Temple–Kato bounds from the top down for a quadratic-plus-quartic potential in two dimensions

(a) A particle in two dimensions has H = −∇² + V with V = 2r⁴ + 2r² (ħ²/2m = 1). E₀ < E₁ < … are its levels among radial states. Starting from a crude lower bound on E₂, enclose E₁ and then E₀.
(b) E₀ < E₁ < … are its levels with angular momentum ℓ = 1. The rest is as in (a).

Bounds are rounded outwards (lower ones down, upper ones up), and energy variances are rounded up. Gaps and percentages come from the rounded numbers as printed.

(a) Here ∇²ψ = ψ″ + ψ′/r, with weight r.

The harmonic potential V₀ = 9r² has levels eₙ = 3(4n + 2). Since
  V − V₀ + 49/8 = 2r⁴ − 7r² + 49/8 = 2(r² − 7/4)² ≥ 0
min–max gives E₂ ≥ 30 − 49/8 = 191/8.

Write η for a state's mean energy and σ² for its variance. For χ = (r² − 2/5)φ with φ = e^(−3r²/2), (H − 14)χ = (2r⁶ − 39r⁴/5 + 34r²/5 − 4/5)φ. Averaging over the normalized φ², ⟨rⁿ⁺²⟩/⟨rⁿ⟩ = (n + 2)/6, so ⟨r²⟩ = 1/3, ⟨r⁴⟩ = 2/9, ⟨r⁶⟩ = 2/9, ⟨r⁸⟩ = 8/27, ⟨r¹⁰⟩ = 40/81 and ⟨r¹²⟩ = 80/81. Then
  ‖χ‖² = ⟨r⁴ − 4r²/5 + 4/25⟩ = 2/9 − 4/15 + 4/25 = 26/225
  (χ, (H − 14)χ) = ⟨2r⁸ − 43r⁶/5 + 248r⁴/25 − 88r²/25 + 8/25⟩ = 16/27 − 86/45 + 496/225 − 88/75 + 8/25 = 22/675
  ‖(H − 14)χ‖² = ⟨4r¹² − 156r¹⁰/5 + 2201r⁸/25 − 2732r⁶/25 + 1468r⁴/25 − 272r²/25 + 16/25⟩ = 320/81 − 416/27 + 17608/675 − 5464/225 + 2936/225 − 272/75 + 16/25 = 824/2025
so η₁ = 14 + (22/675)/(26/225) = 557/39 and σ₁² = (824/2025)/(26/225) − (11/39)² = 1745/507. As (H − E₁)(H − 191/8) ≥ 0, E₁ ≥ 557/39 − (1745/507)/(191/8 − 557/39) = 125017/8979 > 13.9232.

Now E₁ ≥ 41/3 serves in Temple's inequality for the lowest level. For ψ = (1 + 5r²/6)φ with φ = e^(−5r²/3), (H − 4)ψ = (5r⁶/3 − 151r⁴/27 + 38r²/9 − 2/3)φ. Averaging over the normalized φ², ⟨rⁿ⁺²⟩/⟨rⁿ⟩ = 3(n + 2)/20, so ⟨r²⟩ = 3/10, ⟨r⁴⟩ = 9/50, ⟨r⁶⟩ = 81/500, ⟨r⁸⟩ = 243/1250, ⟨r¹⁰⟩ = 729/2500 and ⟨r¹²⟩ = 6561/12500. Then
  ‖ψ‖² = ⟨25r⁴/36 + 5r²/3 + 1⟩ = 1/8 + 1/2 + 1 = 13/8
  (ψ, (H − 4)ψ) = ⟨25r⁸/18 − 485r⁶/162 − 56r⁴/27 + 11r²/3 − 2/3⟩ = 27/100 − 97/200 − 28/75 + 11/10 − 2/3 = −31/200
  ‖(H − 4)ψ‖² = ⟨25r¹²/9 − 1510r¹⁰/81 + 33061r⁸/729 − 12016r⁶/243 + 2048r⁴/81 − 152r²/27 + 4/9⟩ = 729/500 − 1359/250 + 33061/3750 − 3004/375 + 1024/225 − 76/45 + 4/9 = 1007/7500
so η = 4 + (−31/200)/(13/8) = 1269/325 and σ² = (1007/7500)/(13/8) − (31/325)² < 0.0736. Thus E₀ ≥ 1269/325 − 0.0736/(41/3 − 1269/325) > 3.8970.

Since E₀ ≤ 1269/325, also (H − 1269/325)(H − E₁) ≥ 0, and χ gives Kato's E₁ ≤ 557/39 + (1745/507)/(557/39 − 1269/325) < 14.6138.

So 3.8970 ≤ E₀ ≤ 3.9047, a gap of 0.20% of the zero-point energy. Numerically (uncertified) E₀ ≈ 3.90225. On the same scale the lower bound misses it by 0.13%, and the upper by 0.063%. The interval 13.9232 ≤ E₁ ≤ 14.6138, around the numerical 14.13638, is 6.7% of the numerical spacing.

(b) Writing ψ = re^(iθ)f(r) makes f a radial function in 4 dimensions, with ∇²f = f″ + 3f′/r and weight r³.

The harmonic potential V₀ = 9r² has levels eₙ = 3(4n + 4). Since
  V − V₀ + 49/8 = 2r⁴ − 7r² + 49/8 = 2(r² − 7/4)² ≥ 0
min–max gives E₂ ≥ 36 − 49/8 = 239/8.

For χ = (r² − 3/4)φ with φ = e^(−3r²/2), (H − 20)χ = (2r⁶ − 17r⁴/2 + 37r²/4 − 2)φ. Averaging over the normalized φ², ⟨rⁿ⁺²⟩/⟨rⁿ⟩ = (n + 4)/6, so ⟨r²⟩ = 2/3, ⟨r⁴⟩ = 2/3, ⟨r⁶⟩ = 8/9, ⟨r⁸⟩ = 40/27, ⟨r¹⁰⟩ = 80/27 and ⟨r¹²⟩ = 560/81. Then
  ‖χ‖² = ⟨r⁴ − 3r²/2 + 9/16⟩ = 2/3 − 1 + 9/16 = 11/48
  (χ, (H − 20)χ) = ⟨2r⁸ − 10r⁶ + 125r⁴/8 − 143r²/16 + 3/2⟩ = 80/27 − 80/9 + 125/12 − 143/24 + 3/2 = 7/216
  ‖(H − 20)χ‖² = ⟨4r¹² − 34r¹⁰ + 437r⁸/4 − 661r⁶/4 + 1913r⁴/16 − 37r² + 4⟩ = 2240/81 − 2720/27 + 4370/27 − 1322/9 + 1913/24 − 74/3 + 4 = 595/648
so η₁ = 20 + (7/216)/(11/48) = 1994/99 and σ₁² = (595/648)/(11/48) − (14/99)² < 3.99. As (H − E₁)(H − 239/8) ≥ 0, E₁ ≥ 1994/99 − 3.99/(239/8 − 1994/99) > 19.7314.

Now E₁ ≥ 39/2 serves in Temple's inequality for the lowest level. For f = (1 + 2r²/3)φ with φ = e^(−5r²/3), (H − 8)f = (4r⁶/3 − 110r⁴/27 + 10r²/3)φ. Averaging over the normalized φ², ⟨rⁿ⁺²⟩/⟨rⁿ⟩ = 3(n + 4)/20, so ⟨r²⟩ = 3/5, ⟨r⁴⟩ = 27/50, ⟨r⁶⟩ = 81/125, ⟨r⁸⟩ = 243/250, ⟨r¹⁰⟩ = 2187/1250 and ⟨r¹²⟩ = 45927/12500. Then
  ‖f‖² = ⟨4r⁴/9 + 4r²/3 + 1⟩ = 6/25 + 4/5 + 1 = 51/25
  (f, (H − 8)f) = ⟨8r⁸/9 − 112r⁶/81 − 50r⁴/27 + 10r²/3⟩ = 108/125 − 112/125 − 1 + 2 = 121/125
  ‖(H − 8)f‖² = ⟨16r¹²/9 − 880r¹⁰/81 + 18580r⁸/729 − 2200r⁶/81 + 100r⁴/9⟩ = 20412/3125 − 2376/125 + 1858/75 − 88/5 + 6 = 6536/9375
so η = 8 + (121/125)/(51/25) = 2161/255 and σ² = (6536/9375)/(51/25) − (121/255)² < 0.117. Thus E₀ ≥ 2161/255 − 0.117/(39/2 − 2161/255) > 8.4638.

Since E₀ ≤ 2161/255, also (H − 2161/255)(H − E₁) ≥ 0, and χ gives Kato's E₁ ≤ 1994/99 + 3.99/(1994/99 − 2161/255) < 20.4835.

So 8.4638 ≤ E₀ ≤ 8.4746, a gap of 0.13% of the height above the bottom of the well. Numerically (uncertified) E₀ ≈ 8.47112. On the same scale the lower bound misses it by 0.086%, and the upper by 0.041%. The interval 19.7314 ≤ E₁ ≤ 20.4835, around the numerical 20.03537, is 6.5% of the numerical spacing.